20 spin-polarized electrons on Haldane's sphere at 2l = 36 with V₁, V₃ and V₅ repulsion

N = 20 spin-polarized electrons share the 37 orbitals of one Landau level on a sphere, a finite shell with l = 18. That is one flux quantum below the value 2l = 2 N − 3 of the Moore–Read ν = 1/2 state. With n_m the number of pairs of angular momentum 2l − m (m odd), and Haldane's pseudopotentials V_m as coefficients,
H = n₁ + 0.4 n₃ + 0.1 n₅.
Bound the ground-state energy E.

Bounds are rounded outwards (lower ones down, upper ones up), and the certificate's constant down. Gaps come from the printed numbers.

The 18 numbers n_m ≥ 0 sum to 190. Spread evenly over the pair states they give 29.70, the mean energy of all 1.6×10¹⁰ states. The occupations 1110000001111111111000000000111111100 of the L_z orbitals give E ≤ 24.81. An unrestricted determinant (0.6 s) gives E ≤ 24.47. Gaps to the best upper bound are given as shares of the 5.23 gained below that mean.

Minimizing ⟨H⟩ over mean n_m, under conditions that every state obeys, bounds E from below. The rank-k density multipole has the square G_k = 20 + 2 Σ R_k(m) n_m ≥ 0, where the 6j symbol in R_k(m) = 37(−1)^m{18 18 36−m; 18 18 k} makes it a polynomial in x = (36 − m)(37 − m)/684 − 1: R₁ = x, R₂ = (684 x² + x − 228)/455. The 17 holes form h_m = n_m − (3/37) w_m ≥ 0 pairs in a channel of w_m states, so n₁ ≥ 213/37, n₃ ≥ 201/37, n₅ ≥ 189/37 and so on.
The G_k with k ≤ 2 leave the bound at the trivial 0.
With G₁, …, G₃ alone, the minimum 13.55 has n₃ ≈ 12.75, n₅ ≈ 84.54, n₁₉ ≈ 40.85 and n₂₁ ≈ 51.85, where R₃ ≈ −0.302, −0.450, 0.409, 0.293 and G₁ = G₂ = G₃ = 0. Dually, with rounded multipliers, every V_m ≥ 0.1415 + 0.4789 R₁ + 0.5022 R₂ + 0.3535 R₃, and Σ R_k n_m ≥ −10, so E ≥ 190·0.1415 − 10·1.3346 ≥ 13.53.
With G₁, …, G₄ alone, the minimum 20.07 has n₁ ≈ 12.80, n₅ ≈ 72.75, n₁₅ ≈ 24.56, n₁₇ ≈ 61.69 and n₃₅ ≈ 18.20, where R₄ ≈ −0.065, −0.218, 0.035, −0.191, 0.971 and G₁ = G₂ = G₃ = G₄ = 0. Dually, again with rounded multipliers, every V_m ≥ 0.1887 + 0.4977 R₁ + 0.5451 R₂ + 0.3856 R₃ + 0.1503 R₄, so E ≥ 190·0.1887 − 10·1.5787 ≥ 20.06.
With G₁, …, G₅ alone, the minimum 20.62 has n₁ ≈ 16.37, n₅ ≈ 42.62, n₇ ≈ 37.10, n₁₇ ≈ 53.81, n₁₉ ≈ 24.38 and n₃₅ ≈ 15.72, where R₅ ≈ −0.295, 0.176, 0.351, −0.211, 0.027, −0.956 and G₁ = G₂ = G₃ = G₄ = G₅ = 0.
With G₁, …, G₈ alone, the minimum 20.84 has n₁ ≈ 15.22, n₅ ≈ 56.27, n₇ ≈ 16.37, n₁₃ ≈ 5.58, n₁₅ ≈ 49.95, n₂₁ ≈ 26.89, n₂₃ ≈ 6.86 and n₃₅ ≈ 12.86, where R₈ ≈ −0.421, −0.145, −0.239, 0.012, −0.260, 0.300, 0.263, 0.895 and G₁ = G₂ = G₃ = G₄ = G₅ = G₇ = G₈ = 0.
Each row gives the bound, and the multipole that its minimum violates most, both from unrounded n_m.
conditions | E ≥ | gap | worst multipole | time
G_k, k ≤ 2 | 0.00 | 468% | G₃ = −172 | <1 ms
G_k, k ≤ 3 | 13.55 | 209% | G₄ = −102 | <1 ms
G_k, k ≤ 4 | 20.07 | 84% | G₁₇ = −53 | 2 ms
G_k, k ≤ 5 | 20.62 | 74% | G₇ = −52 | 2 ms
G_k, k ≤ 6 | 20.62 | 74% | G₇ = −52 | 2 ms
G_k, k ≤ 8 | 20.84 | 69% | G₉ = −60 | 3 ms
G_k, k ≤ 10 | 21.22 | 62% | G₁₃ = −24 | 4 ms
G_k, k ≤ 12 | 21.22 | 62% | G₁₃ = −24 | 8 ms
G_k, k ≤ 16 | 21.23 | 62% | G₂₁ = −19 | 20 ms
G_k, k ≤ 20 | 21.24 | 62% | G₂₁ = −19 | 20 ms
G_k, k ≤ 28 | 21.27 | 61% | G₃₁ = −2.3 | 40 ms
G_k, k ≤ 36 | 21.29 | 61% | all ≥ 0 | 50 ms
all G_k, holes | 21.32 | 60% | all ≥ 0 | 80 ms

A rounded certificate for the full linear program subtracts
0.2489 G₁ + 0.2731 G₂ + 0.1885 G₃ + 0.0739 G₄ + 0.009 G₅ + 0.003 G₇ + 0.0032 G₈ + 0.0113 G₁₇ + 0.0147 G₁₈ + 0.0133 G₁₉ + 0.0043 G₂₀ + 0.0051 G₃₁ + 0.0099 h₉ + 0.0202 h₁₁ + 0.0012 h₂₅ + 0.0045 h₂₇ + 0.0053 h₂₉
from H, leaving the constant −16.82271 and pair energies ≥ 0.20053. So E ≥ 190·0.20053 − 16.82271 ≥ 21.27. The best trial state's excess of 3.20 over that sits, by unrounded values, in G₃ (26%), G₂ (22%), G₄ (15%), G₁ (7%), h₁₁ (6%) and G₁₈ (4%), with the other 20% in smaller terms. The unrounded certificate, which isn't printed, proves the stronger 21.32.

For cubic O, O†O + OO† has no three-body part, so it constrains the n_m too. Its positivity for O = a†a†a† (T1: 49 blocks up to 6×6, 0.1 s) gives 22.16 (gap 44%). Adding O = a†a†a (T2: 53 blocks up to 18×18, 0.3 s) gives 22.75 (gap 33%). In all, 22.75 ≤ E ≤ 24.47, with the lower bound from the run with T2, whose own certificate isn't printed.

The mean n_m for m ≤ 19 at each optimum, and the structure factor from all the unrounded n_m (uncertified):
m | x | spread evenly | linear program | + T1, T2 | best trial
1 | 0.84 | 20.26 | 12.39 | 11.36 | 14.14
3 | 0.64 | 19.11 | 13.20 | 23.55 | 20.69
5 | 0.45 | 17.97 | 36.52 | 19.68 | 20.43
7 | 0.27 | 16.83 | 22.48 | 19.61 | 17.83
9 | 0.11 | 15.69 | 4.46 | 14.74 | 15.07
11 | −0.05 | 14.55 | 4.14 | 12.96 | 13.35
13 | −0.19 | 13.41 | 13.03 | 12.20 | 12.95
15 | −0.32 | 12.27 | 14.91 | 12.93 | 12.97
17 | −0.44 | 11.13 | 21.26 | 12.63 | 12.46
19 | −0.55 | 9.98 | 17.56 | 11.26 | 11.26
G_k/20 for k = 1, …, 12, linear program: 0, 0, 0, 0, 0, 3.60, 0, 0, 0.04, 0.77, 0.86, 1.26.
+ T1, T2: 0.00, 0.01, 0.05, 0.16, 0.68, 1.18, 0.84, 0.85, 0.91, 0.77, 0.56, 0.43.
Best trial: 0.05, 0.13, 0.22, 0.33, 0.54, 1.11, 0.63, 0.75, 0.66, 0.64, 0.57, 0.53.

Adding ⟨H⟩ ≤ 24.47 and extremizing each quantity proves that every ground state has 9.54 ≤ ⟨n₁⟩ ≤ 18.08, 9.85 ≤ ⟨n₃⟩ ≤ 30.77, 3.07 ≤ ⟨G₆⟩ ≤ 43.05 and G₁ ≤ 7.42. As L(L + 1) = 342 G₁, its angular momentum is L ≤ 49, out of a possible 170.